Kerr modes with hopping on an infinite decorated chain of three sites per cell

The a are boson annihilation operators, with no limit on the numbers n = a†a. H is the sum of h over all shifts of the site numbers by multiples of 3. Enclose the ground-state energy per cell, e₀, for
  (a) h = 4a₁†a₁ + 4a₂†a₂ + 2a₃†a₃ + a₁†²a₁² + a₂†²a₂² + 2a₃†²a₃² − (6a₁ + 6a₂ + 12a₃ + 4a₃†a₁ + 4a₄†a₁ + 3a₃†a₂ + 4a₅†a₂ + 3a₅†a₃ + h.c.)
  (b) h = 4a₁†a₁ + 4a₂†a₂ + a₁†²a₁² + a₂†²a₂² + a₃†²a₃² − (6a₁ + 12a₂ + 12a₃ + 3a₃†a₁ + 2a₄†a₁ + a₃†a₂ + a₅†a₂ + 2a₅†a₃ + h.c.)
  (c) h = −2a₁†a₁ − 8a₂†a₂ − 8a₃†a₃ + a₁†²a₁² + 2a₂†²a₂² + a₃†²a₃² − (2a₁ + 4a₂ + 4a₃ + a₃†a₁ + 4a₄†a₁ + 3a₃†a₂ + 4a₅†a₂ + 4a₅†a₃ + h.c.)
  (d) h = 4a₁†a₁ − 4a₂†a₂ + 4a₃†a₃ + a₁†²a₁² + a₂†²a₂² + 3a₃†²a₃² − (8a₁ + 4a₂ + 4a₃ + 3a₃†a₁ + 2a₄†a₁ + 3a₃†a₂ + 2a₅†a₂ + 3a₅†a₃ + h.c.)

Bounds are rounded outwards (lower ones down, upper ones up). Percentages come from the rounded numbers as printed.

(a) With |A|² = A†A, put each term that changes the n's into a square:
  4|a₁ − a₃|² = 4a₁†a₁ + 4a₃†a₃ − (4a₃†a₁ + h.c.)
  4|a₁ − a₄|² = 4a₁†a₁ + 4a₄†a₄ − (4a₄†a₁ + h.c.)
  (1/4)|3a₂ − 4a₃|² = (9/4)a₂†a₂ + 4a₃†a₃ − (3a₃†a₂ + h.c.)
  4|a₂ − a₅|² = 4a₂†a₂ + 4a₅†a₅ − (4a₅†a₂ + h.c.)
  (1/4)|4a₃ − 3a₅|² = 4a₃†a₃ + (9/4)a₅†a₅ − (3a₅†a₃ + h.c.)
  (3/5)|−5 + 2a₁|² = 15 + (12/5)a₁†a₁ − (6a₁ + h.c.)
  (3/5)|−5 + 2a₂|² = 15 + (12/5)a₂†a₂ − (6a₂ + h.c.)
  6|−2 + a₃|² = 24 + 6a₃†a₃ − (12a₃ + h.c.)
Since a†²a² = n(n − 1), what is left, up to shifts, is −54 and a function of each whole number n:
  n₁(n₁ − 1) − (52/5)n₁ ≥ −162/5, at n₁ = 6
  n₂(n₂ − 1) − (109/10)n₂ ≥ −177/5, at n₂ = 6
  2n₃(n₃ − 1) − 16n₃ ≥ −40, at n₃ = 4
The squares are nonnegative, so adding all this gives e₀ ≥ −809/5 = −161.8.

For an upper bound, take coherent states with α = (2, 2.5, 2) in every cell, which replace each a and a† by its α. Then ⟨h⟩ = 4·4 + 4·6.25 + 2·4 + 16 + 39.0625 + 2·16 − 12·2 − 12·2.5 − 24·2 − 8·4 − 8·4 − 6·5 − 8·6.25 − 6·5 = −139.9375.

Hence −161.8 ≤ e₀ ≤ −139.9375, a gap of 16% of the trial energy's depth below the vacuum (at 0).

(b) Take
  3|a₁ − a₃|² = 3a₁†a₁ + 3a₃†a₃ − (3a₃†a₁ + h.c.)
  2|a₁ − a₄|² = 2a₁†a₁ + 2a₄†a₄ − (2a₄†a₁ + h.c.)
  |a₂ − a₃|² = a₂†a₂ + a₃†a₃ − (a₃†a₂ + h.c.)
  |a₂ − a₅|² = a₂†a₂ + a₅†a₅ − (a₅†a₂ + h.c.)
  (1/6)|3a₃ − 4a₅|² = (3/2)a₃†a₃ + (8/3)a₅†a₅ − (2a₅†a₃ + h.c.)
  3|−2 + a₁|² = 12 + 3a₁†a₁ − (6a₁ + h.c.)
  6|−2 + a₂|² = 24 + 6a₂†a₂ − (12a₂ + h.c.)
  (6/5)|−5 + 2a₃|² = 30 + (24/5)a₃†a₃ − (12a₃ + h.c.)
What is left, up to shifts, is −66 and
  n₁(n₁ − 1) − 6n₁ ≥ −12, at n₁ = 3
  n₂(n₂ − 1) − (23/3)n₂ ≥ −56/3, at n₂ = 4
  n₃(n₃ − 1) − (103/10)n₃ ≥ −159/5, at n₃ = 6
So e₀ ≥ −1927/15 ≥ −128.4667.

For an upper bound, take coherent states with α = (1.8, 2, 2.2) in every cell. Then ⟨h⟩ = 4·3.24 + 4·4 + 10.4976 + 16 + 23.4256 − 12·1.8 − 24·2 − 24·2.2 − 6·3.96 − 4·3.24 − 2·4.4 − 2·4 − 4·4.4 = −114.6368.

Hence −128.4667 ≤ e₀ ≤ −114.6368, a gap of 12% of the trial energy's depth below the vacuum (at 0).

(c) Take
  |a₁ − a₃|² = a₁†a₁ + a₃†a₃ − (a₃†a₁ + h.c.)
  4|a₁ − a₄|² = 4a₁†a₁ + 4a₄†a₄ − (4a₄†a₁ + h.c.)
  3|a₂ − a₃|² = 3a₂†a₂ + 3a₃†a₃ − (3a₃†a₂ + h.c.)
  4|a₂ − a₅|² = 4a₂†a₂ + 4a₅†a₅ − (4a₅†a₂ + h.c.)
  4|a₃ − a₅|² = 4a₃†a₃ + 4a₅†a₅ − (4a₅†a₃ + h.c.)
  |−2 + a₁|² = 4 + a₁†a₁ − (2a₁ + h.c.)
  (4/3)|−3 + a₂|² = 12 + (4/3)a₂†a₂ − (4a₂ + h.c.)
  (4/3)|−3 + a₃|² = 12 + (4/3)a₃†a₃ − (4a₃ + h.c.)
What is left, up to shifts, is −28 and
  n₁(n₁ − 1) − 12n₁ ≥ −42, at n₁ = 6
  2n₂(n₂ − 1) − (73/3)n₂ ≥ −259/3, at n₂ = 7
  n₃(n₃ − 1) − (52/3)n₃ ≥ −84, at n₃ = 9
So e₀ ≥ −721/3 ≥ −240.3334.

For an upper bound, take coherent states with α = (2.5, 2.5, 3) in every cell. Then ⟨h⟩ = −2·6.25 − 8·6.25 − 8·9 + 39.0625 + 2·39.0625 + 81 − 4·2.5 − 8·2.5 − 8·3 − 2·7.5 − 8·6.25 − 6·7.5 − 8·6.25 − 8·7.5 = −210.3125.

Hence −240.3334 ≤ e₀ ≤ −210.3125, a gap of 14% of the trial energy's depth below the vacuum (at 0).

(d) Take
  (1/4)|3a₁ − 4a₃|² = (9/4)a₁†a₁ + 4a₃†a₃ − (3a₃†a₁ + h.c.)
  2|a₁ − a₄|² = 2a₁†a₁ + 2a₄†a₄ − (2a₄†a₁ + h.c.)
  (1/5)|3a₂ − 5a₃|² = (9/5)a₂†a₂ + 5a₃†a₃ − (3a₃†a₂ + h.c.)
  2|a₂ − a₅|² = 2a₂†a₂ + 2a₅†a₅ − (2a₅†a₂ + h.c.)
  (1/2)|3a₃ − 2a₅|² = (9/2)a₃†a₃ + 2a₅†a₅ − (3a₅†a₃ + h.c.)
  4|−2 + a₁|² = 16 + 4a₁†a₁ − (8a₁ + h.c.)
  (4/3)|−3 + a₂|² = 12 + (4/3)a₂†a₂ − (4a₂ + h.c.)
  (2/3)|−3 + 2a₃|² = 6 + (8/3)a₃†a₃ − (4a₃ + h.c.)
What is left, up to shifts, is −34 and
  n₁(n₁ − 1) − (25/4)n₁ ≥ −13, at n₁ = 4
  n₂(n₂ − 1) − (197/15)n₂ ≥ −749/15, at n₂ = 7
  3n₃(n₃ − 1) − (73/6)n₃ ≥ −37/2, at n₃ = 3
So e₀ ≥ −3463/30 ≥ −115.4334.

For an upper bound, take coherent states with α = (2, 2.5, 1.5) in every cell. Then ⟨h⟩ = 4·4 − 4·6.25 + 4·2.25 + 16 + 39.0625 + 3·5.0625 − 16·2 − 8·2.5 − 8·1.5 − 6·3 − 4·4 − 6·3.75 − 4·6.25 − 6·3.75 = −97.75.

Hence −115.4334 ≤ e₀ ≤ −97.75, a gap of 18% of the trial energy's depth below the vacuum (at 0).